A sum of squares for two coupled anharmonic coordinates

(a) A particle in two dimensions has H = −∇² + V with V = x⁴/2 + x²y²/4 + 9y⁴ + 4x² + 4y² (ħ²/2m = 1). E₀ is its lowest energy. Enclose E₀ between a sum of squares and a Gaussian.
(b) As in (a), with V = x⁴/2 + 4x²y² + 9y⁴ + 4x² + 4y².

Bounds are rounded outwards (lower ones down, upper ones up). Gaps and percentages come from the rounded numbers as printed.

(a) For any real vector field W, H = ΣAᵢ†Aᵢ + U with Aᵢ = ∂ᵢ + Wᵢ and U = V + div W − |W|². So E₀ ≥ min U.

W = (13x/6, 13y/6) has div W = 13/3 and |W|² = 169x²/36 + 169y²/36, so
  U = x⁴/2 + x²y²/4 + 9y⁴ − 25x²/36 − 25y²/36 + 13/3
    = (1/2)(x² + y²/4 − 25/36)² + (287/32)(y² − 1/21)² + y²/3 + 9235/2268
and E₀ ≥ 9235/2268 > 4.071.

W = (2x, 11y/4) has div W = 19/4 and |W|² = 4x² + 121y²/16, so
  U = x⁴/2 + x²y²/4 + 9y⁴ − 57y²/16 + 19/4
    = (1/2)(x² − 3y²/4)² + (279/32)(y² − 19/93)² + x²y² + 4351/992
and E₀ ≥ 4351/992 > 4.386.

Upper bound. Let ψ² be Gaussian with variances (α, β) and mean 0, so that its kinetic energy is 1/(4α) + 1/(4β). Here ⟨V⟩ = 3α²/2 + αβ/4 + 27β² + 4α + 4β. With α = 1/5 and β = 3/20, E₀ ≤ (5/4 + 5/3) + (3/50 + 3/400 + 243/400 + 4/5 + 3/5) = 599/120 < 4.992.

So 4.386 ≤ E₀ ≤ 4.992, a gap of 12% of the zero-point energy. Numerically (uncertified) E₀ ≈ 4.9419. On the same scale the lower bounds 4.071 and 4.386 miss it by 18% and 11%, and the upper by 1.0%.

(b) W = (11x/5, 11y/5) has div W = 22/5 and |W|² = 121x²/25 + 121y²/25, so
  U = x⁴/2 + 4x²y² + 9y⁴ − 21x²/25 − 21y²/25 + 22/5
    = (1/2)(x² + y² − 21/25)² + 17y⁴/2 + 3x²y² + 5059/1250
and E₀ ≥ 5059/1250 > 4.047.

W = (9x/4, 3y) has div W = 21/4 and |W|² = 81x²/16 + 9y², so
  U = x⁴/2 + 4x²y² + 9y⁴ − 17x²/16 − 5y² + 21/4
    = (1/2)(x² + 4y² − 17/16)² + (y² − 3/8)² + 2327/512
and E₀ ≥ 2327/512 > 4.544.

Upper bound. Here ⟨V⟩ = 3α²/2 + 4αβ + 27β² + 4α + 4β. With α = 1/5 and β = 3/20, E₀ ≤ (5/4 + 5/3) + (3/50 + 3/25 + 243/400 + 4/5 + 3/5) = 245/48 < 5.105.

So 4.544 ≤ E₀ ≤ 5.105, a gap of 11% of the zero-point energy. Numerically (uncertified) E₀ ≈ 5.0629. On the same scale the lower bounds 4.047 and 4.544 miss it by 20% and 10%, and the upper by 0.83%.